The first electron miniband of a CdZnSe/ZnSe superlattice with four layers in 14.7 nm

At zero in-plane momentum, an electron's envelope u(z) has H = −(d/dz) p (d/dz) + V, with p = (38.1/m) meV nm² for a relative mass m. These model layers repeat without end:

layer | material | d (nm) | V (meV) | m
1 | ZnSe | 1.2 | 250 | 0.16
2 | Cd0.3Zn0.7Se | 6 | 0 | 0.14
3 | ZnSe | 1.5 | 250 | 0.16
4 | Cd0.3Zn0.7Se | 6 | 0 | 0.14

Enclose miniband 1 for all Bloch vectors, in meV.

All bounds are rounded outwards (lower ones down, upper ones up). Widths, gaps and percentages come from the printed bounds.

A free (Neumann) cut lets u jump, so it can only lower the levels. A hard (Dirichlet) one forces u = 0, and can only raise them. Neither leaves any dependence on the Bloch vector. Cutting all four interfaces leaves boxes with levels V + p(jπ/d)², from j = 0 if free and j = 1 if hard. Here p ≈ 238.13, 272, 238.13, 272 and pπ²/d² ≈ 1632, 74.6, 1045, 74.6. Rounded outwards, the free levels start 0, 0 and the hard ones 75, 75.

Cutting through the middles of layers 1 and 3 leaves two wells.

between layers | lowest free levels ≥ | lowest hard levels ≤
1 and 3 | 28.7, 119.9 | 50.0, 200.3
3 and 1 | 28.7, 119.9 | 50.0, 200.3

Sorted, these put miniband 1 in [28.7, 50.0] and miniband 2 above 28.7, which doesn't separate them.

Each level is certified by a count. A layer's solution with end values u and w gives ⟨H − E⟩ = a(u² + w²) − 2buw, where q = √(|E − V|/p), a = pq cot qd and b = pq/sin qd (hyperbolic if E < V). Adding these forms gives an exact Schur complement, a cyclic matrix in which neighbouring interfaces couple by −b (the last by +b if u is antiperiodic). So the levels below E number Σ ⌊qd/π⌋, over layers with E > V, plus that matrix's negative pivots (Wittrick–Williams).

By Floquet theory the bottom of miniband 1 is the first periodic level. At E = 28.7, with p and q unrounded in the later columns:

layer | E − V | q | qd | a | b
1 | −221.3 | 0.9640 | 1.157 | 279.95 | 160.23
2 | 28.7 | 0.3247 | 1.948 | −35.06 | 95.08
3 | −221.3 | 0.9640 | 1.446 | 256.52 | 114.47
4 | 28.7 | 0.3247 | 1.948 | −35.06 | 95.08

From the interface before layer 1, the diagonal is 244.89, 244.89, 221.46, 221.46 and the corner entry −95.08. These rounded entries have pivots 245, 140, 157, 0.41, of the same signs as the exact ones, so the count is 0 + 0 = 0 and the bottom is above 28.7.

The top of miniband 1 is the first antiperiodic level. At E = 35.9:

layer | E − V | q | qd | a | b
1 | −214.1 | 0.9482 | 1.138 | 277.49 | 161.31
2 | 35.9 | 0.3632 | 2.179 | −68.85 | 120.46
3 | −214.1 | 0.9482 | 1.422 | 253.68 | 115.63
4 | 35.9 | 0.3632 | 2.179 | −68.85 | 120.46

From the interface before layer 1, the diagonal is 208.64, 208.64, 184.83, 184.83 and the corner entry 120.46. These rounded entries have pivots 209, 83.9, 11.9, −15.4, of the same signs as the exact ones, so the count is 0 + 1 = 1 and the top is below 35.9.

Bisecting on the same count gives the levels for each choice of cut:

cut at | bottom ≥ | top ≤ | excess over the last row's width | time
every interface | 0 | 75 | 956% | –
every barrier | 28.7 | 50.0 | 200% | 0.1 s
middle of layer 1 only | 28.7 | 38.9 | 44% | 39 ms on average
middle of layer 2 only | 28.56 | 37.27 | 23% | –
middle of layer 3 only | 28.71 | 35.81 | none to these digits | –
middle of layer 4 only | 28.56 | 37.27 | 23% | –
no cut | 28.71 | 35.81 | – | 49 ms

With no cut, the bottom is also at most 28.72 and the top at least 35.80, so the width lies in [7.08, 7.10]. Miniband 2 starts in [38.80, 38.81], so the gap above lies in [2.99, 3.01].